Quantum bond vibrations in a C₂₃H₁₇ skeleton with three seven-membered rings and one eight-membered ring

In a Su–Schrieffer–Heeger model without Coulomb terms, 23 π electrons in all, each of spin ½, move on 23 carbon atoms, bonded along 1–2–3–4–5–6–7–8–9–10–11–12–1, 3–9, 5–23–22–21–20–19–6, 7–18–17–16–15–14–13–8. The one-electron matrix h has −t on each of the 26 bonds, and each t is the coordinate of its own untruncated oscillator, with the potential (t − 1)²/κ and the quantum ω. In units of an unstrained bond's hopping, κ = 0.6 and ω = 0.1. Enclose the ground energy E, counted from the free oscillators' zero-point energy.

Bounds are rounded outwards (lower ones down, upper ones up), and both terms of a bond's energy are rounded so as to lower it. The tables' gaps come from the printed numbers.

At t = 1, det(x + h) = x(x² − x − 1)(x³ + x² − 2x − 1)²(x⁵ − 7x³ + x² + 10x − 1)(x⁹ − x⁸ − 12x⁷ + 10x⁶ + 49x⁵ − 33x⁴ − 79x³ + 41x² + 41x − 15). The occupied Hückel levels are −2.472, −2.076, −1.981, −1.618, −1.558, −1.525, −1.247, −1.247, −1.086, −0.331, −0.100, 0, the last singly, which before rounding give −30.480. A Lewis structure that doubles 1–12, 3–9, 4–5, 6–19, 7–18, 8–13, 10–11, 14–15, 16–17, 20–21, 22–23, at t = 1.6, gives E ≤ −11·2.6 = −28.6.

At any geometry the electrons' energy is at least −tr|X|, with X = h − μ, and tr|X| ≤ tr(A + XA⁻¹X)/2 for every matrix A > 0. That is quadratic in the t's, so H lies above a set of softened harmonic oscillators. For μ = 0 and a diagonal A, each atom adds −A/2. A bond gains −ct², with c the mean of 1/A on its two atoms, and its ground energy is −c/(1 − κc) + (ω/2)(√(1 − κc) − 1).
A = 2.1, as in McClelland's bound, gives E ≥ −23·1.05 − 26(0.6667 + 0.0078) = −41.687. Better, take A = 2 on the 17 atoms with two bonds and 2.4 on the six atoms with three bonds:
13 bonds of type 2–2: c = 1/2, 1 − κc = 7/10, energy −0.7143 − 0.0082
eight bonds of type 2–3: c = 11/24, 1 − κc = 29/40, energy −0.6322 − 0.0075
five bonds of type 3–3: c = 5/12, 1 − κc = 3/4, energy −0.5556 − 0.0067
So E ≥ −(17·2 + 6·2.4)/2 − 13·0.7225 − 8·0.6397 − 5·0.5623 = −41.5216.

From above, relaxing the bonds to t = 1 + κp, with p the bond order, moves the levels to −3.27, −2.80, −2.69, −2.20, −2.13, −2.10, −1.73, −1.66, −1.48, −0.45, −0.20, 0.05, at an elastic cost of 5.471. From the unrounded levels, that determinant gives E ≤ −35.939, and mixing in states with one phonon and one electron–hole pair gives E ≤ −36.030 (60 ms). The tables give upper minus lower bound relative to the upper bound's gain over Hückel, here 5.550. The choice A = |X|, with μ at the Fermi level, makes the inequality exact at one geometry, but here μ lies on the half-filled level, so |X| is singular. The first two rows are worked above, and the last bound is a separate certificate with a full matrix A.
A | E ≥ | gap
a number | −41.687 | 102%
by number of bonds | −41.5216 | 99%
optimized (50 ms) | −36.542 | 9.2%

The optimized A leaves frequencies of 0.28 to 0.86 times ω. Against the determinant it loses 0.603, 27% of that in the potential's minimum and 73% in zero-point energy, while the phonon admixture gains 0.091. Uncertified:
bonds | relaxed t | mean t in the lower bound
1–2, 22–23 | 1.41 | 1.41
1–12, 21–22 | 1.37 | 1.36
2–3, 5–23, 6–7, 8–9 | 1.33 | 1.32
3–4, 4–5 | 1.36 | 1.36
3–9, 5–6 | 1.25 | 1.25
6–19, 9–10 | 1.35 | 1.35
7–8 | 1.19 | 1.24
7–18, 8–13 | 1.38 | 1.34
10–11, 19–20 | 1.40 | 1.39
11–12, 20–21 | 1.38 | 1.38
13–14, 17–18 | 1.35 | 1.39
14–15, 16–17 | 1.40 | 1.35
15–16 | 1.34 | 1.39

one change | range of relaxed t | E ≥, optimized A | E ≤ | gap
ω = 0.03 | as above | −36.214 | −35.968 | 4.5%
ω = 0.3 | as above | −37.332 | −36.173 | 20%
ω = 0.5 | as above | −38.022 | −36.289 | 30%
ω = 1 | as above | −39.549 | −36.509 | 50%
κ = 0.1 | 1.04 to 1.07 | −31.543 | −31.408 | 15%
κ = 0.2 | 1.07 to 1.13 | −32.556 | −32.334 | 12%
κ = 0.3 | 1.10 to 1.20 | −33.558 | −33.259 | 11%
κ = 1.2 | 1.42 to 2.04 | −42.554 | −41.581 | 8.8%
κ = 1.5 | 1.45 to 2.35 | −45.637 | −44.469 | 8.3%